The mean repulsion in the lowest ⁵S level of Fe²²⁺, from bounds on energies

Fe²²⁺ has four electrons around a clamped point nucleus of charge Z = 26. In the continuum, H = Σᵢ(pᵢ²/2 − 26/rᵢ) + Σᵢ<ⱼ 1/rᵢⱼ hartree. The sector ⁵S has spin 2, L = 0 and even parity, with multiplets at E₁ ≤ E₂ ≤ …. Enclose the mean of A = Σᵢ<ⱼ 1/rᵢⱼ in the exact state at E₁.

Bounds are rounded outwards (lower ones down, upper ones up), with the last percentage rounded down. Widths and that percentage come from the printed numbers.

Let E(s) be the lowest ⁵S level of H + sA. Using the exact state as a trial function for it gives E(s) ≤ E₁ + s⟨A⟩. So an upper bound on E₁ and a lower bound on E(s) confine ⟨A⟩, from below if s > 0 and from above if s < 0. With 320 Gaussians exp(−Σ aᵢⱼ rᵢ·rⱼ), projected on ⁵S, E₁ ≤ −523.5705. That state has ⟨A⟩ = 20.442, which isn't a bound. A separate calculation gives E₁ ≥ −523.587 and E₂ ≥ −510.035.

The free step is s = −1, where the sector begins with 1s2s2p3p at −544.556. It gives ⟨A⟩ ≤ 20.986. For comparison, unscreened orbitals (1s2s2p3p) have, in Slater integrals, F⁰(1s,2s) − G⁰(1s,2s) + F⁰(1s,2p) − G¹(1s,2p)/3 + F⁰(1s,3p) − G¹(1s,3p)/3 + F⁰(2s,2p) − G¹(2s,2p)/3 + F⁰(2s,3p) − G¹(2s,3p)/3 + F⁰(2p,3p) + 2F²(2p,3p)/5 − G⁰(2p,3p) − 2G²(2p,3p)/5 ≈ (17/81 − 16/729 + 59/243 − 112/6561 + 1783/16384 − 297/65536 + 83/512 − 15/512 + 0.09001 − 0.002831 + 0.09394 + 4044/390625 − 0.009909 − 0.004530)Z ≈ 0.8278Z = 21.523.

Smaller steps need Temple's inequality, and so a lower bound ρ on the second level of H + sA. For s > 0, A ≥ 0 lets ρ stay at −510.035. For s < 0, H + sA = (1 − |s|)H + |s|(H − A), so ρ = −510.035(1 − |s|) − 544.556|s| will do. We reoptimize the Gaussians for each s, and use the form of the inequality that weights the residual by inverse kinetic energy, in ball arithmetic. The sixth column is the width of E(s)'s enclosure divided by the size of s.
s | ρ | E(s) ≤ | E(s) ≥ | ⟨A⟩ | width per step | seconds
−0.3 | −520.392 | −529.7521 | −529.7915 | ≤ 20.737 | 0.13 | 160
−0.1 | −513.488 | −525.6202 | −525.6503 | ≤ 20.798 | 0.30 | 140
−0.03 | −511.071 | −524.1843 | −524.2125 | ≤ 21.400 | 0.94 | 150
0.03 | −510.035 | −522.9577 | −522.9870 | ≥ 19.450 | 0.98 | 150
0.1 | −510.035 | −521.5318 | −521.5658 | ≥ 20.047 | 0.34 | 140
0.3 | −510.035 | −517.4873 | −517.5470 | ≥ 20.078 | 0.20 | 160

The best steps are 0.3 and −0.3, so 20.078 ≤ ⟨A⟩ ≤ 20.737, a width of 3.2% of 20.442. At s = 0 the same inequality gives E₁ ≥ −523.5999, a width of only 0.029. The upper bounds at s = 0 and ±0.3 bend as −0.55s², so a step costs about 0.55|s| + 0.029/|s|. That is least at |s| = 0.23, where the two sides add up to 0.51, against the actual 0.66.

With −523.587 ≤ E₁ ≤ −523.5705, the virial theorem 2E₁ = ⟨A⟩ − 26⟨Σ1/rᵢ⟩ puts ⟨Σ1/rᵢ⟩ in [41.046, 41.074], against 41.89 without repulsion. By Jensen's inequality the mean distance between two electrons is at least 6/20.737 ≥ 0.289, and the trial state's is 0.416. The unscreened 21.523 is at least 3.7% too high.